The best order of 6 unequal line charges in a linear harmonic trap

6 classical particles move on the x axis: 2 of kind A (charge q = 3, trap energy 0.5x²), 3 of kind B (charge q = 4, trap energy 0.5x²) and 1 of kind C (charge q = 9, trap energy 0.5x²). A pair at distance r adds −qq′ ln r. Find the order in the ground state, and enclose its energy E₀.

Bounds, including the cost of other orders, are rounded outwards (lower ones down, upper ones up), and the closest rival's energy down and its slack up. Percentages come from the printed bounds.

Clusters first. Write each trap energy as kx²/2. The k total 6, so Lagrange's identity bounds the trap energy below by Σ_pairs kk′r²/12, and each pair can be minimized alone.
pair | number | energy | best r | minimum
AA | 1 | (1/12)r² − 9 ln r | 7.348 | −13.4504
AB | 6 | (1/12)r² − 12 ln r | 8.485 | −19.6600
AC | 2 | (1/12)r² − 27 ln r | 12.728 | −55.1826
BB | 3 | (1/12)r² − 16 ln r | 9.798 | −28.5148
BC | 3 | (1/12)r² − 36 ln r | 14.697 | −78.7550
So E₀ ≥ −563.59. The sum of a triple's three such pair energies has the minimum (certified as below) AAB −49.651 (×3), AAC −120.696 (×1), BAB −64.868 (×6), BAC −151.161 (×6), BBB −79.999 (×1), BBC −180.480 (×3). Each pair lies in 4 triples, and dividing the total by 4 gives E₀ ≥ −546.82. The 15 clusters of 4, divided by 6, give −533.70. The 6 clusters of 5, divided by 4, give −523.51.

In a fixed order each pair energy is convex in x′ − x, so it lies above its tangent at trial positions, a constant force qq′/r. The particles then decouple. With G the net force on one from the others, minimizing kx²/2 − Gx gives E ≥ E_trial − Σ (kx − G)²/(2k) for that whole order. Take BBAABC at −9.5, −5.4, −2, 0.6, 4, 12.3. For each later particle, a row gives the distance, the pair energy and the force on that particle.
B₁ | 4.1, −22.5758, 3.902 | 7.5, −24.1788, 1.6 | 10.1, −27.7504, 1.188 | 13.5, −41.643, 1.185 | 21.8, −110.9488, 1.651
B₂ | 3.4, −14.6853, 3.529 | 6, −21.5011, 2 | 9.4, −35.8514, 1.702 | 17.7, −103.4483, 2.034
A₃ | 2.6, −8.5996, 3.462 | 6, −21.5011, 2 | 14.3, −71.827, 1.888
A₄ | 3.4, −14.6853, 3.529 | 11.7, −66.4089, 2.308
B₅ | 8.3, −76.1852, 4.337
particle | G | kx | slack
B₁ | −9.526 | −9.5 | 0.00034
B₂ | −5.363 | −5.4 | 0.00068
A₃ | −2.221 | −2 | 0.024
A₄ | 0.813 | 0.6 | 0.023
B₅ | 4.079 | 4 | 0.0031
C₆ | 12.218 | 12.3 | 0.0034
The rows' pair energies sum to −227.0968 − 175.4861 − 101.9277 − 81.0942 − 76.1852, and the trap adds 145.5300. The minimum for BBAABC is therefore in [−516.315, −516.260].

trial for BBAABC | lower | upper | gap/(Σ_pairs qq′)
equal spacing 4.4 from −11, matched to the equilibrium | −565 | −495 | 24%
equilibrium rounded to 0.1 | −516.315 | −516.260 | 0.019%
equilibrium rounded to 0.01 | −516.27209 | −516.27191 | 6.2×10⁻⁵%
equilibrium rounded to 0.001 | −516.2719503 | −516.2719447 | 1.9×10⁻⁶%
Here Σ_pairs qq′ = 291. Measured from the final upper bound, the cluster bounds leave 16%, 10%, 6.0% and 2.5%.

The closest rival, BBBAAC, taken at −9.7, −5.6, −2, 1.1, 4, 12.1, has the unbalanced forces 0.0812, −0.0169, 0.0982, 0.1151, −0.104, −0.0737, so it can't go below its energy less its slack, −514.669 − 0.024 = −514.693. Certifying all 30 orders (up to reflection) at their equilibria, in interval arithmetic, took 0.08 s. The table has the lowest 14 and the highest two.
rank | order | spacings | E, at least
1 | BBAABC | 4.11, 3.36, 2.69, 3.38, 8.24 | −516.2719461
2 | BBBAAC | 4.08, 3.62, 3.10, 2.84, 8.09 | −514.68
3 | BBABAC | 4.10, 3.36, 3.04, 3.14, 8.08 | −514.25
4 | BABABC | 4.00, 2.95, 3.10, 3.39, 8.24 | −512.98
5 | BAABBC | 4.02, 2.72, 2.98, 3.72, 8.22 | −512.11
6 | BABBAC | 3.99, 2.94, 3.47, 3.14, 8.08 | −510.89
7 | ABBABC | 3.01, 3.53, 3.12, 3.40, 8.24 | −505.95
8 | ABABBC | 3.04, 3.29, 3.01, 3.72, 8.22 | −505.12
9 | ABBBAC | 3.00, 3.52, 3.49, 3.14, 8.08 | −503.81
10 | AABBBC | 2.93, 2.84, 3.45, 3.73, 8.22 | −501.47
11 | BBAACB | 4.10, 3.38, 2.74, 5.62, 4.95 | −476.97
12 | BABACB | 3.99, 2.93, 3.17, 5.64, 4.93 | −473.45
13 | BAABCB | 4.02, 2.71, 3.01, 6.00, 4.91 | −472.32
14 | ACABBB | 3.76, 5.70, 3.19, 3.61, 4.05 | −469.30
29 | AABCBB | 2.88, 2.80, 5.08, 4.92, 3.97 | −446.15
30 | ABBCBA | 2.94, 3.51, 5.22, 4.74, 2.88 | −440.10
The first equilibrium's energy is at most −516.2719460. So −516.2719461 ≤ E₀ ≤ −516.2719460, and the ground state is BBAABC. Any inequivalent order costs at least 1.5 more, about 0.52% of Σ_pairs qq′.